The muonic ion pμμ with rounded masses: a lower bound from the local energy, built term by term

Particles 1, 2 and 3 move with masses 1, 1 and 9 and charges −1, −1 and 1, and their centre of mass is at rest. The distances of 1 and 2 from 3 are a and b, and from each other u. Throughout, ∇² stands for Σ∇ᵢ²/mᵢ and ∇f·∇g for Σ∇ᵢf·∇ᵢg/mᵢ, summed over the moving particles. E is the ground-state energy. In units with ħ = 1, in which the Coulomb energy of unit charges at unit distance is 1,
  H = −∇²/2 + V, with V = −1/a − 1/b + 1/u.
A large variational calculation gives E ≈ −0.47253 (computed), and the continuum starts at −0.45. The task is to prove a lower bound without a basis set.

Use Hylleraas's coordinates s = a + b, t = a − b and u. Let p = ab, and let c = (a² + b² − u²)/(2ab) be the cosine of the angle at 3. So V = 1/u − s/p, and the configurations are |t| ≤ u ≤ s. The lowest state is unique and has no nodes, so it is a function of s, t and u that is even in t. With Δ = ∇²,
  |∇s|² = 20/9 + 2c/9, |∇t|² = 20/9 − 2c/9, |∇u|² = 2, ∇s·∇t = 0, ∇s·∇u = s(1 − c)/u, ∇t·∇u = t(1 + c)/u, Δs = 20s/(9p), Δt = −20t/(9p), Δu = 4/u.

The local energy of φ = exp(−S) is
  W = Hφ/φ = V + ΔS/2 − |∇S|²/2.
For any state ψ of this form, integration by parts gives ⟨ψ|H − W|ψ⟩ = ∫|∇ψ − ψ∇φ/φ|²/2 ≥ 0, so E ≥ inf W (Barta's inequality). Here S must be finite inside the region. It may have cusps, but no kink across a surface, which would add a delta function to W. W is concave in the coefficients of S, so optimizing them is a convex problem with one constraint for each configuration, and only a few constraints are active. Adding a multiple of f to S changes W at the rate Δf/2 − ∇S·∇f. It can raise the best bound by at most its coefficient times the sum of these rates, weighted by the active constraints' Lagrange multipliers. Limits are for ε → 0⁺. Where W diverges, the constraint is that its leading coefficient is not negative, and the rates are those of that coefficient. The rates use the printed coefficients. Multipliers and optimized values are only computed. The multipliers add up to 1, apart from those where W diverges, and negligible ones are left out. “Proved” means that W ≥ the bound, with its denominators cleared, was verified rigorously for all configurations by Bernstein subdivision. Proved bounds are rounded down, and the gaps and their percentages come from the bounds and E as printed.

Start with S = αs + βu, for which
  W = (2β + 1)/u − 10α²/9 − β² − αβs(1 − c)/u + (10α − 9)s/(9p) − α²c/9.
With β = 0 and α = 0.9, E ≥ −0.99 is proved, which leaves a gap of 0.52 to the computed E.
At the optimum, the active constraints are:
  (1) s = 2/ε, t = 1/ε, u = 1/ε (both far away, in line on the same side of 3): W → −11α²/9 − β², multiplier 1
  (2) s = 5 + ε, t = 5, u = 5 (particle 2 at 3, in line on the same side of 3): εW → 20α/9 − 2, multiplier 0.99

Each new term comes from a scan of simple ones, with constants sized from the variational wave function. Every candidate in turn is added, with all the coefficients roughly optimized, and one is picked by how much of the gap it closes, with a penalty for a long Δf. The other candidates shown are sampled afterwards, favouring those that gain, but leaving out any that beat it or nearly tie. Pairs of the candidates shown are tried too, though some may be skipped. A pair is kept only if it looks clearly better than those tried that include the term picked and have no tiny coefficient. The search also tries dropping a term that it added earlier, or changing any constant in it. These tries are reported only when they are adopted.

Round 1. About 50 candidates are tried for a term γf, including these:
  f = t²/(5 + s)³, Δf = 4(10 − c)/(9(5 + s)³) − 40t²/(9p(5 + s)³) − 20st²/(3p(5 + s)⁴) + 8t²(10 + c)/(3(5 + s)⁵).
  f = t⁴/s³, Δf = 8t²(10 − c)/(3s³) + 8t⁴(10 + c)/(3s⁵) − 140t⁴/(9s³p).
  f = ln(10 + a) + ln(10 + b), Δf = 20/(9a(10 + a)) − 10/(9(10 + a)²) + 20/(9b(10 + b)) − 10/(9(10 + b)²).
  f = ln(100 + u²), Δf = 12/(100 + u²) − 8u²/(100 + u²)².
  f = t²/s, Δf = 4(10 − c)/(9s) + 4t²(10 + c)/(9s³) − 20t²/(3sp).
With all the coefficients optimized again:
  f | rates at (1), (2) | weighted sum | best γ | bound
  t²/(5 + s)³ | 0, −0.039 | −0.039 | no gain (meaning under about 1% of what is left to gain)
  t⁴/s³ | 0.41, −16 | −15 | −0.021 | −0.85
  ln(10 + a) + ln(10 + b) | 0, 0.22 | 0.22 | 13 | −0.60
  ln(100 + u²) | 0, 0 | 0 | no gain
  t²/s | 0.55, −6.7 | −6.1 | −0.071 | −0.72
Keep ln(10 + a) + ln(10 + b), so that S = αs + βu + γ(ln(10 + a) + ln(10 + b)).
With γ = 13, β = 0.01 and α = −0.3, E ≥ −0.609 is proved, which leaves a gap of 0.14.
At the optimum, the active constraints are:
  (1) s = 5.76, t = 4.16, u = 4.7 (67° apart as seen from 3): multiplier 0.91
  (2) s = 1/ε + 1.6, t = 1/ε, u = 1/ε + 1.6 (particle 1 far away, in line on opposite sides of 3): W → −α² − 2αβ − 5αγ/54 − β² − 5βγ/54 − 125γ²/26244 + 25α/18 + 1625γ/13122 − 5/4, multiplier 0.09
Constraint (2) lies on s = 1/ε + ℓ, t = 1/ε, u = 1/ε + ℓ for some ℓ, where
  W → 2(10α − 9)/(9ℓ) + 20γ/(9ℓ(10 + 0.5ℓ)) − (11γ² + 20γ)/(36(10 + 0.5ℓ)²) − (α + β + 0.5γ/(10 + 0.5ℓ))².

Round 2. About 50 candidates are tried for a term δf, including these:
  f = t²/(s + u), Δf = 4(10 − c)/(9(s + u)) − 40t²/(9p(s + u)) − 4t²(2 + c)/(u(s + u)²) − 20st²/(9p(s + u)²) + 4st²(1 − c)/(u(s + u)³) + 4t²(19 + c)/(9(s + u)³).
  f = t²/(20 + s)³, Δf = 4(10 − c)/(9(20 + s)³) − 40t²/(9p(20 + s)³) − 20st²/(3p(20 + s)⁴) + 8t²(10 + c)/(3(20 + s)⁵).
  f = ln(2 + u), Δf = 4/(u(2 + u)) − 2/(2 + u)².
  f = t²/(50 + s²), Δf = 4(10 − c)/(9(50 + s²)) − 40t²/(9p(50 + s²)) − 4t²(10 + c)/(9(50 + s²)²) − 40s²t²/(9p(50 + s²)²) + 16s²t²(10 + c)/(9(50 + s²)³).
  f = t²/(20 + s)², Δf = 4(10 − c)/(9(20 + s)²) − 40t²/(9p(20 + s)²) − 40st²/(9p(20 + s)³) + 4t²(10 + c)/(3(20 + s)⁴).
  f = t²/(100 + s²), Δf = 4(10 − c)/(9(100 + s²)) − 40t²/(9p(100 + s²)) − 4t²(10 + c)/(9(100 + s²)²) − 40s²t²/(9p(100 + s²)²) + 16s²t²(10 + c)/(9(100 + s²)³).
  f = u²/(20 + s)², Δf = 12/(20 + s)² + 8s(c − 1)/(20 + s)³ − 40su²/(9p(20 + s)³) + 4u²(10 + c)/(3(20 + s)⁴).
With all the coefficients optimized again:
  f | rates at (1), (2) | weighted sum | best δ | bound
  t²/(s + u) | −0.45, 0.047 | −0.41 | −0.17 | −0.558
  t²/(20 + s)³ | −0.00024, 0 | −0.00022 | −140 | −0.585
  ln(2 + u) | −0.012, 0 | −0.011 | −0.25 | −0.603
  t²/(50 + s²) | −0.050, 0 | −0.046 | −0.61 | −0.587
  t²/(20 + s)² | −0.0066, 0 | −0.0060 | −6.3 | −0.581
  t²/(100 + s²) | −0.034, 0 | −0.031 | −1.2 | −0.581
  u²/(20 + s)² | 0.0038, 0 | 0.0035 | 3.3 | −0.597
Keep t²/(s + u), so that S = αs + βu + γ(ln(10 + a) + ln(10 + b)) + δt²/(s + u).
With δ = −0.18, γ = 6, β = −0.04 and α = 0.19, E ≥ −0.561 is proved, which leaves a gap of 0.088.
At the optimum, the active constraints are:
  (1) s = 7.39, t = 5.35, u = 5.91 (59° apart as seen from 3): multiplier 0.68
  (2) s = 2.43, t = 0.75, u = 2.43 (in line on opposite sides of 3): multiplier 0.32

Round 3. About 45 candidates are tried for a term ηf, including these:
  f = ln(1 + a) + ln(1 + b), Δf = 20/(9a(1 + a)) − 10/(9(1 + a)²) + 20/(9b(1 + b)) − 10/(9(1 + b)²).
  f = t²/s.
  f = t²u/(2 + s)³, Δf = 4t²(2 + c)/(u(2 + s)³) + 4u(10 − c)/(9(2 + s)³) − 40t²u/(9p(2 + s)³) + 6st²(c − 1)/(u(2 + s)⁴) − 20st²u/(3p(2 + s)⁴) + 8t²u(10 + c)/(3(2 + s)⁵).
  f = ln(3 + a) + ln(3 + b), Δf = 20/(9a(3 + a)) − 10/(9(3 + a)²) + 20/(9b(3 + b)) − 10/(9(3 + b)²).
  f = t²/(2 + s)², Δf = 4(10 − c)/(9(2 + s)²) − 40t²/(9p(2 + s)²) − 40st²/(9p(2 + s)³) + 4t²(10 + c)/(3(2 + s)⁴).
With all the coefficients optimized again:
  f | rates at (1), (2) | weighted sum | best η | bound
  ln(1 + a) + ln(1 + b) | −0.17, 0.082 | −0.089 | −0.24 | −0.549
  t²/s | 0.022, 0.75 | 0.25 | 0.18 | −0.531
  t²u/(2 + s)³ | 0.057, 0.040 | 0.052 | 0.49 | −0.540
  ln(3 + a) + ln(3 + b) | −0.066, 0.097 | −0.014 | −1.3 | −0.548
  t²/(2 + s)² | 0.021, 0.091 | 0.043 | 0.49 | −0.543
Keep t²/s, so that S = αs + βu + γ(ln(10 + a) + ln(10 + b)) + δt²/(s + u) + ηt²/s.
With η = 0.18, δ = −0.54, γ = 6, β = −0.11 and α = 0.21, E ≥ −0.534 is proved, which leaves a gap of 0.061.

So far, S = 0.21s − 0.11u + 6(ln(10 + a) + ln(10 + b)) − 0.54t²/(s + u) + 0.18t²/s
gives E ≥ −0.534. The gap is 12% of the first one, and 270% of the binding energy. Optimized, all the terms give −0.531, and leaving out one that was added earlier would give:
  without ln(10 + a) + ln(10 + b): −0.68
  without t²/(s + u): −0.583

The search went further. Those steps are left out, as each gained little or was not proved, but they did lead to a better bound. The best one proved is E ≥ −0.527, which leaves a gap of 0.054, and comes from
  S = 0.205s − 0.17u + 6(ln(10 + a) + ln(10 + b)) − 0.5t²/(s + u) + 0.16t²/s + 0.8 ln(100 + u²).